A four-state model of the dipole moment μ_z of carbonyl sulfide, bounded by hand

Carbonyl sulfide, OCS, is linear, in the order O–C–S along z. It has O–C = 1.16 Å and C–S = 1.57 Å. Take the Coulomb Hamiltonian Ĥ of 12 electrons (18 more are frozen) in 9 orbitals: 8σ² 2π⁴ 9σ² 3π⁴ of Hartree–Fock (RHF) in cc-pVDZ, and the lowest 3 of the 4 virtual combinations closest to the STO-3G space. A is the dipole moment μ_z, Σqz over all charges q, about the centre of nuclear charge (in D).

Keep only the RHF determinant Φ and the normalized parts 2π² → 4π² of ĤΦ, 3π → 4π of AΦ and 3π² → 4π² of ĤΦ. In that order, rounding defines a finite model. With rows separated by semicolons, the energy above Φ's, in 0.01 Eh, is
H = [0, 24, 0, 16; 24, 147, −13, 7; 0, −13, 54, 23; 16, 7, 23, 112],
and A = 0.53 + 0.1B, with
B = [0, 0, 71, 0; 0, −69, 0, 0; 71, 0, 46, 86; 0, 0, 86, 93].
Enclose ⟨B⟩ in the lowest eigenvector ψ of H, whose eigenvalue is E₀. Bounds are rounded outwards.

The bounds on s² and 2sΔ, and the second proof's energy U, are rounded up before they are used. Widths and the percentage come from the printed numbers.

Without its first row and column, H has Gershgorin discs that start at 147 − 13 − 7 = 127, 54 − 13 − 23 = 18 and 112 − 7 − 23 = 82. By interlacing, its second eigenvalue is at least β = 18. The discs of B give −111 ≤ B ≤ 203. A trial vector with mean energy U and variance σ² is within an angle of ψ whose sine s obeys s² ≤ σ²/(σ² + (β − U)²). If B has mean b and variance Δ² in it, splitting ψ along and across it gives b − 2sΔ − s²(b + 111) ≤ ⟨B⟩ ≤ b + 2sΔ + s²(203 − b).

Φ itself has U = b = 0, σ² = 24² + 16² = 832 and Δ² = 71² = 5041. So s² ≤ 832/(832 + 18²) ≈ 0.720, 2sΔ ≤ 121, and ⟨B⟩ lies in [−201, 268].

First-order perturbation theory gives (1, −24/147, 0/54, −16/112), and 20 times that rounds to v = (20, −3, 0, −3). Then v·v = 418, Hv = (−120, 18, −30, −37) and Bv = (0, 207, 1162, −279), so U = −2343/418 ≈ −5.60526, σ² = 16993/418 − U² ≈ 9.2341, b = 216/418 ≈ 0.517 and Δ² = 1470934/418 − b² ≈ 3519. So s² ≤ 9.2341/(9.2341 + 23.605²) ≈ 0.0164, 2sΔ ≤ 15.2, and ⟨B⟩ lies in [−17, 20].

Correcting each entry but the first by its residual over H_ii − U gives (20, −3 − 1.2/152.6, 30/59.6, −3 + 53.8/117.6), and 5 times that rounds to v = (100, −15, 3, −13). Then v·v = 10403, Hv = (−568, 65, 58, 108) and Bv = (213, 1035, 6120, −951), so U = −59005/10403 ≈ −5.671922, σ² = 341877/10403 − U² ≈ 0.69261, b = 36498/10403 ≈ 3.508 and Δ² = 39475395/10403 − b² ≈ 3782. So s² ≤ 0.69261/(0.69261 + 23.672²) ≈ 0.00124, 2sΔ ≤ 4.34, and ⟨B⟩ lies in [−1.0, 8.1].

A second proof needs no gap. If H + λB − L is positive, its mean in ψ gives λ⟨B⟩ ≥ L − E₀ ≥ L − U, with U = −5.6719 from the last v. Each L is just under the lowest eigenvalue of H + λB, found numerically, at the best of 12 round λ of each sign. For λ = 0.01 and L = −5.6677 that matrix is [5.6677, 24, 0.71, 16; 24, 151.9777, −13, 7; 0.71, −13, 60.1277, 23.86; 16, 7, 23.86, 118.5977]. Eliminating from the last row up, exactly but shown rounded, leaves [3.50914, 23.05563, −2.50895; 23.05563, 151.56454, −14.40829; −2.50895, −14.40829, 55.32744], then [3.39537, 22.40225; 22.40225, 147.81235], and finally 3.39537 − 22.40225²/147.81235 ≈ 0.0001. All pivots are positive, so ⟨B⟩ ≥ (−5.6677 + 5.6719)/0.01 = 0.42.

For λ = −0.01 and L = −5.7093 that matrix is [5.7093, 24, −0.71, 16; 24, 153.3993, −13, 7; −0.71, −13, 59.2493, 22.14; 16, 7, 22.14, 116.7793]. Eliminating from the last row up, exactly but shown rounded, leaves [3.51713, 23.04093, −3.74341; 23.04093, 152.97971, −14.32712; −3.74341, −14.32712, 55.05181], then [3.26259, 22.06671; 22.06671, 149.2511], and finally 3.26259 − 22.06671²/149.2511 ≈ 3×10⁻⁵. All pivots are positive, so ⟨B⟩ ≤ (−5.7093 + 5.6719)/(−0.01) = 3.74.

The second proof's interval is 2.7 times narrower than the first proof's best. Together they put ⟨B⟩ in [0.42, 3.74], and this model's ⟨A⟩ in [0.572, 0.904] D. Diagonalization (uncertified) gives E₀ = −5.6810, a second eigenvalue of 44.0 against β = 18, and ⟨B⟩ = 2.084, of whose size the width is 159%. With all ¹A₁ states of these orbitals, ⟨A⟩ would be 0.52; the bounds cover neither the truncation nor the rounding.